Raising a lower bound with batches of operators: 6 electrons in 5 orbitals of the cyclopentadienide ion with its C5–H10 bond stretched to 1.45 Å

The cyclopentadienide ion (C₅H₅⁻, SMILES c1cc[cH-]c1, with its heavy atoms numbered from the left), with its C5–H10 bond stretched from 1.09 to 1.45 Å. Bond lengths in Å: C3–C4, C4–C5, C1–C5 1.39. We keep 6 electrons in 5 localized RHF/6-31G orbitals, and freeze the other 30. Filled in the mean field: 1 = σ(C5–H10), 2 = π(C1–C5–C4), 3 = π(C3–C4). Empty: 4 = σ*(C5–H10), 5 = π*(C3–C4–C5).

Let a_p and b_p remove an up and a down electron from orbital p, and E_pq = a_p†a_q + b_p†b_q. Then H = Σ h_pq E_pq + ½ Σ (pq|rs) (E_pq E_rs − δ_qr E_ps) is defined by these rounded integrals, with h_pq = h_qp and (pq|rs) = (qp|rs) = (rs|pq). Any others are set to zero. That can drop small repulsion integrals. With that and the rounding, this H is only a model of the active space. Energies are in millihartree.
h11 = −1934, h22 = −1757, h33 = −1447, h44 = −1516, h55 = −1242, h14 = −237, h23 = −117, h25 = −112, h35 = 88
(11|11) = 565, (11|22) = 341, (11|33) = 192, (11|44) = 559, (11|55) = 254, (22|22) = 418, (22|33) = 278, (22|44) = 377, (22|55) = 337, (33|33) = 408, (33|44) = 208, (33|55) = 387, (44|44) = 602, (44|55) = 280, (55|55) = 416
(12|12) = 16, (14|14) = 160, (15|15) = 8, (23|23) = 29, (24|24) = 15, (25|25) = 62, (35|35) = 88, (45|45) = 8
(11|14) = −7, (11|23) = 4, (11|25) = 68, (11|35) = −30, (22|14) = 92, (22|23) = 12, (22|25) = 50, (22|35) = −39, (33|14) = 37, (33|23) = 21, (33|25) = −50, (33|35) = 28, (44|14) = 24, (44|23) = 5, (44|25) = 81, (44|35) = −32, (55|14) = 63, (55|23) = 31, (55|25) = −28, (55|35) = −9
(12|15) = 11, (12|24) = 14, (12|45) = 10, (14|25) = 30, (14|35) = −8, (15|24) = 10, (15|45) = 7, (23|25) = −20, (23|35) = −35, (24|45) = 11, (25|35) = 7

E₀ is the lowest energy of this finite-basis H for 6 electrons with total spin 0. ⟨H⟩ is linear in the moments γ_pq = ⟨E_pq⟩ and Γ(pq|rs) = ⟨E_pq E_rs⟩ − δ_qr γ_ps, the spin-free one- and two-electron reduced density matrices (RDMs). As H is real, we can take the state to be real, with γ_pq = γ_qp and Γ(pq|rs) = Γ(rs|pq) = Γ(qp|sr). Minimizing ⟨H⟩ over all values of the moments that meet a chosen set of necessary conditions is a semidefinite program, and gives a lower bound (the variational 2-RDM method, or bootstrap).

Our operators are the excitations E_pq, the triplet excitations M_pq = √6 b_p†a_q, the singlet pairs S_pq = b_q a_p + b_p a_q, the triplet pairs T_pq = √6 a_q a_p, the hole pairs S† and T†, and c_p = √2 a_p and c†. The square roots only clear fractions. Averaging a state over all directions of its spin leaves γ and Γ unchanged, so we always do so, for trial states too. Then γ and Γ determine the averages of our operators' products.

The N-representability conditions that we impose are:
- Sum rules, two for the number of electrons and one for the total spin: Σ γ_pp = 6, Σ_r Γ(pq|rr) = 5γ_pq and Σ_r Γ(pr|rq) = −γ_pq.
- Box bounds: 0 ≤ γ_pp ≤ 2, 0 ≤ Γ(pp|qq) ≤ 4, and any other γ is within ±1 and Γ within ±2.
- ⟨A†A⟩ ≥ 0 for each single operator A above.
- The square O†O has ⟨O†O⟩ ≥ 0 for every real combination O of the operators in a chosen basis, so that their moment matrix ⟨A†B⟩ is positive semidefinite. It has a block for each type of operator, and the constant 1 counts as type E. Complete blocks give the P (S, T), Q (S†, T†) and G (E, M) conditions.

This H is small enough to diagonalize, so we do that first. To make a trial state, we take the main kets of the exact lowest state, and optimize and round their amplitudes. This trial state, which we don't normalize, gives an upper bound. In its kets, pq creates the singlet pair a_p†b_q† + a_q†b_p†, and pp creates a_p†b_p†.
ψ = 200|11 22 33⟩ − 29|22 33 44⟩ − 21|11 22 55⟩ − 11|11 33 55⟩ + 3|12 33 45⟩ + 3|22 44 55⟩ − 2|11 33 44⟩ − 2|14 25 33⟩ + 2|33 44 55⟩ + |14 22 33⟩ + |14 22 35⟩
Its energy is U ≈ −5769.034, and its correlation energy, counted from its first ket, is 38. The orbitals hold 1.96, 1.99, 1.98, 0.04 and 0.03 electrons. By the gap we mean U minus the lower bound, and by a gain or loss a rise or fall of the lower bound. We also solve with complete blocks beforehand, and use that bound and E₀ to judge our progress and decide when to stop.

We start from the 73 operators that come nearest to annihilating ψ, and add 7 by a quick search that, after each solve, takes the candidate with the highest estimated gain per operator. That gives this basis:
Block E: all but the constant, E11, E22, E33, E43, E51 and E53
Block M: all but M41, M42, M43, M51, M52 and M53
Block S: all but S12, S13, S22, S23 and S33
Block S†: all but S15† and S45†
Block T: all but T12, T13 and T23
Block T†: all but T15†, T34† and T45†
Block c: c4, c5
Block c†: c1†, c2†, c3†
The bound is then −5781.65.

For a large molecule, one solve for each operator is too slow, so here we add batches of up to 4. A candidate is an operator or small group that would give its block a negative eigenvalue at the minimizer, and its square is that of the lowest eigenvector. In each round we shortlist up to 80 candidates, by cheap estimates that use ψ. Choices are made before rounding, and ties or very near ties are broken arbitrarily. Gains, losses and computed bounds follow from the rounded gaps, so a very small gain or loss shows as zero. Moments, matrix entries, weights and other diagnostics are each rounded from unrounded values, so they can disagree in the last digits, or show as zero when small. Numbers are computed in floating point unless they are called proved. Proved bounds are rounded outwards, and the windows between them come from the printed numbers, as do percentages. By the minimizer we mean the optimal moments, taken near their analytic centre if they aren't unique.

If a square averages to −v at the minimizer, forcing it up to zero should raise the bound by about kv²/2, where k is its stiffness. A new operator often gains more than that, since it allows other squares too. One extra solve gives the stiffness of every square: 1/k = gᵀ(∇²Φ)⁻¹g, where g is the gradient of that average with respect to the independent moments, and Φ = −μ Σ log det is the interior-point solver's barrier, summed over the blocks and scalar inequalities, at the central path's point with μ = gap/200.

Candidates can overlap, if they push the minimizer the same way. With C_ij = g_iᵀ(∇²Φ)⁻¹g_j, the overlap of two is C_ij/√(C_ii C_jj), and a batch's joint estimate is the maximum of w·v − wᵀCw/2 over weights w ≥ 0. We fill batches in several ways: by violation per operator, by estimate per operator, by whatever adds most to the joint estimate per operator, and by estimate within each of the two most promising blocks, if that gives a full batch that is new. To offset the factors √6, we divide the violations in blocks M, T and T† by 3 before comparing them. We then solve again for each batch and keep the best. The gains of single candidates and pairs are shown only for comparison, and the pairs are mostly those with the lowest and highest overlaps.

The dual solution is a certificate: it writes ⟨H⟩ as the bound plus nonnegative terms, such as weighted squares. A term's slack is its value in ψ, so the slacks add up to the gap and show where the bound, or ψ, falls short. In a tight certificate, an operator's square can therefore have a large weight only if the operator nearly annihilates ψ. A certificate's split into squares isn't unique, so squares that we quote in different places can come from different splits.

Round 1. The gap is 12.62.
Slack in each block or other part of the certificate, leaving out any that rounds to zero: E 7.5, M 2.6, S 0.1, S† 2.3, T† 0.1.
Terms with most slack, taking at most one from each block: the square of E25 − 0.43 E35 − 0.42 E55 + 0.35 E14 + … with weight 106 has 3.9; the square of M15 − 0.62 M45 − 0.44 M12 + 0.14 M13 + … with weight 22 has 1.2.
The off-diagonal moments that lower the minimizer's energy most, relative to ψ, are γ14 = 0.029 (0.008 in ψ; coefficient −474 in ⟨H⟩, counting every term with this moment), Γ(15|24) = −0.26 (−0.01 in ψ; coefficient 20 in ⟨H⟩), Γ(25|25) = −0.19 (−0.11 in ψ; coefficient 62 in ⟨H⟩) and Γ(35|35) = −0.26 (−0.21 in ψ; coefficient 88 in ⟨H⟩).
The candidates in any of the batches:
add | lowest eigenvector of the enlarged matrix | eigenvalue −v | eigenvector's square in ψ | k | kv²/2 | gain
1 | E14 + 0.2 E55 + 0.2 E41 − 0.04 + … | −0.0016 | 0.0062 | 49000 | 0.06 | 0.12
E11 | 0.9 E14 + 0.3 E55 − 0.2 E25 − 0.023 E11 + … | −0.0019 | 0.0094 | 43000 | 0.08 | 0.14
E33 | 0.9 E14 + 0.3 E25 + 0.2 E41 − 0.03 E33 + … | −0.0024 | 0.0081 | 29000 | 0.08 | 0.18
E53 | 0.7 E14 − 0.7 E35 + 0.2 E41 − 0.2 E53 + … | −0.056 | 0.030 | 1300 | 2.0 | 1.88
M41 | 0.8 M25 + 0.5 M14 − 0.2 M41 − 0.2 M35 + … | −0.11 | 0.056 | 2.7 | 0.02 | 2.24
M42 | 0.9 M15 − 0.3 M12 − 0.2 M45 − 0.08 M42 + … | −0.036 | 0.033 | 1400 | 0.91 | 0.87
M52 | 0.9 M25 + 0.3 M14 − 0.2 M44 − 0.1 M52 + … | −0.059 | 0.050 | 660 | 1.1 | 2.02
S12 | S45 + 0.2 S12 + 0.1 S24 − 0.1 S34 + … | −0.027 | 0.045 | 820 | 0.30 | 0.44
S22, S33 | 0.9 S55 − 0.3 S25 + 0.1 S33 + 0.09 S22 + … | −0.078 | 0.010 | 1000 | 3.0 | 3.86
S23 | S44 + 0.1 S11 − 0.07 S14 + 0.004 S23 + … | −0.000022 | 0.00072 | 45000 | <0.01 | 0.00
S33 | 0.9 S55 − 0.3 S25 + 0.1 S33 − 0.07 S35 + … | −0.048 | 0.016 | 1100 | 1.3 | 1.65
S45† | 0.8 S12† − 0.5 S13† + 0.2 S45† + 0.06 S24† + … | −0.10 | 0.065 | 0.59 | <0.01 | 3.84
Some pairs of them:
one | other | overlap | gain from both
1 | E33 | 0.90 | 3.60
1 | S33 | −0.13 | 1.89
M41 | S45† | 1.00 | 4.04
S12 | S22, S33 | −0.36 | 5.04
The batches:
filled by | candidates | sum of estimates | joint estimate | gain
most violated | S45†; E53; S33; M41 | 3.32 | 2.8 | 7.45
highest estimates | E53; S22, S33; M52 | 6.1 | 4.9 | 6.80
best joint estimate | E53; M42; M52; S33 | 5.31 | 4.4 | 5.01
block S only | S22, S33; S12; S23 | 3.30 | 4.9 | 5.17
block E only | E53; E33; E11; 1 | 2.22 | 2.1 | 6.97
We keep E53, M41, S33 and S45†. To see why E35 and E53 go together, note that E35|11 22 55⟩ = E53|11 22 33⟩. These kets have amplitudes −21 and 200 in ψ, so they cancel in E35 + 0.1 E53. Its square averages to 0.00026 in ψ, against 0.022 for E35 alone. The new certificate has E53 in the square of E35 − 0.83 E14 + 0.27 E23 + 0.14 E53 + …, with weight 49, and its cross terms with E53 supply −11 of the coefficient −16 of Γ(14|35) in ⟨H⟩.

Round 2. The gap is 5.17.
Terms with most slack: the square of S55 − 0.8 S25 + 0.15 S35 + 0.11 S33 + … with weight 45 has 1.3; the square of S12† + 0.68 S24† + 0.1 S45† + 0.03 S34† + … with weight 82 has 0.8; the square of E25 + 0.18 E14 − 0.18 E55 + 0.1 E52 + … with weight 98 has 0.5.
The candidates in any of the batches:
add | eigenvector | −v | in ψ | k | kv²/2 | gain
1 | E14 + 0.2 E25 + 0.1 E41 − 0.03 + … | −0.0011 | 0.0022 | 80000 | 0.05 | 0.10
E11, E33 | 0.5 E25 + 0.4 E44 + 0.4 E14 − 0.4 E33 + … | −0.017 | 0.0037 | 7500 | 1.1 | 2.27
E22 | 0.9 E14 + 0.3 E25 + 0.1 E41 − 0.013 E22 + … | −0.00062 | 0.0019 | 110000 | 0.02 | 0.06
M52 | 0.8 M25 + 0.6 M14 + 0.2 M55 − 0.09 M52 + … | −0.044 | 0.014 | 740 | 0.72 | 0.86
S22 | 0.9 S55 − 0.4 S25 + 0.3 S44 + 0.08 S22 + … | −0.026 | 0.0088 | 4200 | 1.4 | 1.79
Some pairs of them:
one | other | overlap | gain from both
1 | E22 | 0.96 | 0.68
E11, E33 | E22 | 0.16 | 2.61
E11, E33 | S22 | 0.39 | 2.82
E22 | M52 | −0.33 | 0.94
The batches:
filled by | candidates | sum of estimates | joint estimate | gain
most violated | S22; M52; E11, E33 | 3.22 | 2.9 | 3.48
highest estimates | S22; M52; E11, E33 | 3.22 | 2.9 | 3.48
best joint estimate | S22; M52; E11, E33 | 3.22 | 2.9 | 3.48
block E only | E11, E33; 1; E22 | 1.17 | 1.0 | 2.61
We keep E11, E33, M52 and S22. Note that E11|11 22 33⟩ = E33|11 22 33⟩. So this ket of ψ is annihilated by E11 − E33. Its square averages to 0.13 in ψ, against 3.9 for E11 alone. The new certificate has E33 in the square of E25 + 0.64 E14 + 0.38 E44 − 0.33 E33 + 0.32 E11 + 0.09 E52 + …, with weight 127, and its cross terms with E33 supply −90 of the coefficient −100 of Γ(25|33) in ⟨H⟩.

Round 3. The gap is 1.689.
Off the diagonal, the energy is lowered most by γ14 = 0.0113 (0.0082 in ψ; coefficient −474 in ⟨H⟩), Γ(25|25) = −0.128 (−0.109 in ψ; coefficient 62 in ⟨H⟩) and Γ(11|25) = −0.008 (0.000 in ψ; coefficient 136 in ⟨H⟩).
The candidates in any of the batches:
add | eigenvector | −v | in ψ | k | kv²/2 | gain
1 | 0.6 E14 − 0.3 E44 − 0.3 E11 + 0.6 + … | −0.0012 | 0.00056 | 590000 | 0.42 | 0.399
E22 | 0.7 E14 − 0.4 E11 − 0.4 E44 + 0.3 E22 + … | −0.0032 | 0.0014 | 44000 | 0.23 | 0.399
E43 | 0.9 E15 + 0.5 E24 − 0.09 E34 + 0.014 E43 + … | −0.00037 | 0.0012 | 26000 | 0.002 | 0.008
E51 | 0.7 E15 + 0.6 E24 − 0.4 E21 + 0.016 E51 + … | −0.00041 | 0.0021 | 55000 | 0.005 | 0.020
M53 | 0.7 M25 + 0.6 M35 + 0.3 M14 − 0.07 M53 + … | −0.0023 | 0.0014 | 1300 | 0.003 | 0.025
S15† | 0.9 S12† + 0.5 S24† + 0.05 S45† + 0.019 S15† + … | −0.000012 | 0.0018 | 360000 | <0.001 | 0.000
Some pairs of them:
one | other | overlap | gain from both
1 | E22 | 0.95 | 0.399
E22 | S15† | −0.09 | 0.402
E43 | E51 | 0.68 | 0.029
M53 | S15† | 0.02 | 0.025
The batches:
filled by | candidates | sum of estimates | joint estimate | gain
most violated | E22; 1; M53; E51 | 0.658 | 0.41 | 0.453
highest estimates | 1; E22; E51; M53 | 0.658 | 0.41 | 0.453
best joint estimate | 1; E51; M53; S15† | 0.428 | 0.41 | 0.456
block E only | 1; E22; E51; E43 | 0.657 | 0.40 | 0.431
We keep the constant, E51, M53 and S15†.

With 12 operators added, the bound is −5770.267 and the gap is 1.233. We stop here, because little is left to gain in this way.

To judge what completing one block would gain, we can add up kv²/2 over the negative eigenvectors that it would have at the last minimizer:
block | lowest eigenvalue | Σ kv²/2 | gain
E | −0.00010 | 0.001 | 0.005
M | 0 | 0 | 0.000
S | −0.00026 | 0.002 | 0.005
T | 0.0044 | 0 | 0.000
T† | 0 | 0 | 0.000
Completing every block, which gives all of P, Q and G, would leave a gap of 1.224. Adding the T1 and T2 conditions as well, ⟨O†O + OO†⟩ ≥ 0 for every cubic O, would leave 0.157.

Call an orbital full if it holds over 1.5 electrons in ψ, empty if under 0.5, and otherwise half-full. This is what the bound loses when a whole class of operators is taken out of the basis, leaving aside the constant and any linear operators:
block | takes electrons from | puts them into | operators | loss
E | full | full | 8 | 2.09
E | empty | full | 6 | 46.7
E | full | empty | 5 | 42.6
E | empty | empty | 4 | 1.83
M | full | full | 9 | 0.151
M | empty | full | 6 | 1.106
M | full | empty | 3 | 1.079
M | empty | empty | 4 | 0.031
S | full, full | – | 3 | 0.717
S | empty, full | – | 6 | 0.056
S | empty, empty | – | 3 | 0.717
S† | – | full, full | 6 | 3.54
S† | – | empty, full | 6 | 0.313
S† | – | empty, empty | 3 | 3.30
T | empty, full | – | 6 | 0.000
T | empty, empty | – | 1 | 0.000
T† | – | full, full | 3 | 0.002
T† | – | empty, full | 4 | 0.140

The sum-of-squares certificate for the conditions that we chose, rounded to rational numbers and verified in exact arithmetic, proves E₀ ≥ −5770.268. These are some of its main squares:
weight | operator | slack
313 | E14 − 0.26 E11 − 0.23 E44 + 0.72 + … | 0.16
120 | E25 + 0.69 E44 + 0.64 E11 − 1.12 + … | 0.10
117 | S33† + 0.27 S23† − 0.14 S25† + 0.12 S22† + … | 0.01
55 | S55 + 0.1 S33 + 0.09 S14 + 0.08 S44 + … | 0.06
54 | S11† + 0.22 S22† + 0.17 S25† − 0.15 S14† + … | 0.02
28 | M25 + 0.56 M35 + 0.46 M14 − 0.25 M44 + … | 0.05
The sum E11 + E44 counts the electrons in σ(C5–H10) and σ*(C5–H10) together, and that number fluctuates much less than its parts: its variance is 0.00039 in ψ, against 0.082 for E11 alone.
The sum E11 + E44 counts the electrons in σ(C5–H10) and σ*(C5–H10) together, and that number fluctuates much less than its parts: its variance is 0.00039 in ψ, against 0.083 for E44 alone.
Since S33† puts an electron into the nearly full π(C3–C4), it nearly annihilates ψ, and its square averages to only 0.043 there.

With the trial state, we have proved −5770.268 ≤ E₀ ≤ −5769.033, a window of 1.235, or 3.3% of ψ's correlation energy. Our earlier diagonalization gave E₀ ≈ −5769.183, so the lower bound is off by 1.085 and the upper by 0.150.